Four strictly correlated electrons in a row of two model atoms

On a continuous line, the density ρ is a sum of normalized peaks, with weights 1.25 for exp(−2|x|) and 2.75 for exp(−2|x − 2|). Pairs at distance d repel with w = 1/d. V is the least mean repulsion of any plan, a joint distribution of the four positions with density ρ.

Bounds on the repulsion are rounded outwards (lower ones down, upper ones up), but the terms of a sum to the nearest. Gaps come from the printed numbers.

Let N(x) be the mean number to the left of x. For falling, convex w, Seidl's plan is optimal (Colombo, De Pascale and Di Marino): draw t uniformly from (0, 1), and put the electrons where N(x) = t, t + 1, t + 2 and t + 3. It keeps the count in every interval as steady as whole numbers allow. Here the electrons' territories meet at x = 0.36, 1.71 and 2.16.

To bound its energy, cut t into K equal slices. Since w is convex, a pair's mean repulsion in a slice is at least w at its mean distance (Jensen), and at most the chord of w there, drawn across all distances that the positions' ranges allow (w at the least, if they are unbounded). For K = 5, with the chords from unrounded positions:
t | ranges of the positions | mean positions | repulsion ≥ | ≤
0 to 0.2 | −∞ to −0.59, 0.36 to 0.70, 1.71 to 1.82, 2.16 to 2.27 | −1.089, 0.524, 1.769, 2.217 | 0.620 + 0.350 + 0.302 + 0.803 + 0.591 + 2.232 ≥ 4.89 | 5.66
0.2 to 0.4 | −0.59 to −0.24, 0.70 to 1.09, 1.82 to 1.92, 2.27 to 2.42 | −0.396, 0.900, 1.871, 2.343 | 0.7716 + 0.4411 + 0.3651 + 1.0299 + 0.6930 + 2.1186 ≥ 5.41 | 5.72
0.4 to 0.6 | −0.24 to −0.04, 1.09 to 1.37, 1.92 to 2.00, 2.42 to 2.62 | −0.135, 1.238, 1.957, 2.513 | 0.728 + 0.478 + 0.378 + 1.391 + 0.784 + 1.799 ≥ 5.55 | 5.83
0.6 to 0.8 | −0.04 to 0.13, 1.37 to 1.57, 2.00 to 2.07, 2.62 to 2.97 | 0.04, 1.47, 2.03, 2.77 | 0.699 + 0.503 + 0.366 + 1.786 + 0.769 + 1.351 ≥ 5.47 | 5.75
0.8 to 1 | 0.13 to 0.36, 1.57 to 1.71, 2.07 to 2.16, 2.97 to ∞ | 0.239, 1.641, 2.116, 3.468 | 0.713 + 0.533 + 0.310 + 2.105 + 0.547 + 0.740 ≥ 4.94 | 5.93

Averaging over the slices, with the last upper bound standing for V in gap/V:
K | V ≥ | V ≤ | gap/V | time
1 | 4.81 | no bound | – | 0.01 s
2 | 5.13 | 8.53 | 64% | 0.01 s
5 | 5.252 | 5.778 | 9.9% | 0.02 s
20 | 5.293 | 5.340 | 0.89% | 0.07 s
100 | 5.2973 | 5.3012 | 0.074% | 0.3 s
500 | 5.29769 | 5.29811 | 0.0079% | 2 s

The dual certificate is the Kantorovich potential u, whose slope at x is the leftward force from the other electrons when one is at x. With u(−∞) = 0, uncertified and from unrounded positions:
x | ρ | N(x) | the others | u′ | u
−2 | 0.024 | 0.012 | 0.4, 1.7, 2.2 | 0.31 | 0.93
−1.5 | 0.065 | 0.032 | 0.4, 1.7, 2.2 | 0.44 | 1.12
−1 | 0.18 | 0.088 | 0.5, 1.8, 2.2 | 0.67 | 1.39
−0.5 | 0.48 | 0.239 | 0.8, 1.8, 2.3 | 0.92 | 1.80
0 | 1.3 | 0.650 | 1.4, 2.0, 2.7 | 0.88 | 2.25
0.5 | 0.60 | 1.089 | −1.0, 1.8, 2.2 | 0.52 | 2.66
1 | 0.54 | 1.352 | −0.3, 1.9, 2.4 | 1.19 | 3.02
1.5 | 1.1 | 1.725 | 0.1, 2.0, 2.8 | 3.51 | 4.11
2 | 2.8 | 2.614 | 0.0, 1.4, 2.6 | −0.44 | 5.83
2.5 | 1.0 | 3.490 | −0.1, 1.2, 2.0 | −4.11 | 3.64
3 | 0.38 | 3.812 | 0.1, 1.6, 2.1 | −1.79 | 2.26
3.5 | 0.14 | 3.931 | 0.3, 1.7, 2.1 | −0.93 | 1.61
4 | 0.051 | 3.975 | 0.3, 1.7, 2.2 | −0.55 | 1.25

Moving the peaks, with their shapes fixed (K = 200):
centres | V ≥ | V ≤
0, 1 | 7.0884 | 7.0902
0, 1.5 | 5.9911 | 5.9927
0, 3 | 4.5763 | 4.5777
0, 4 | 4.2425 | 4.2438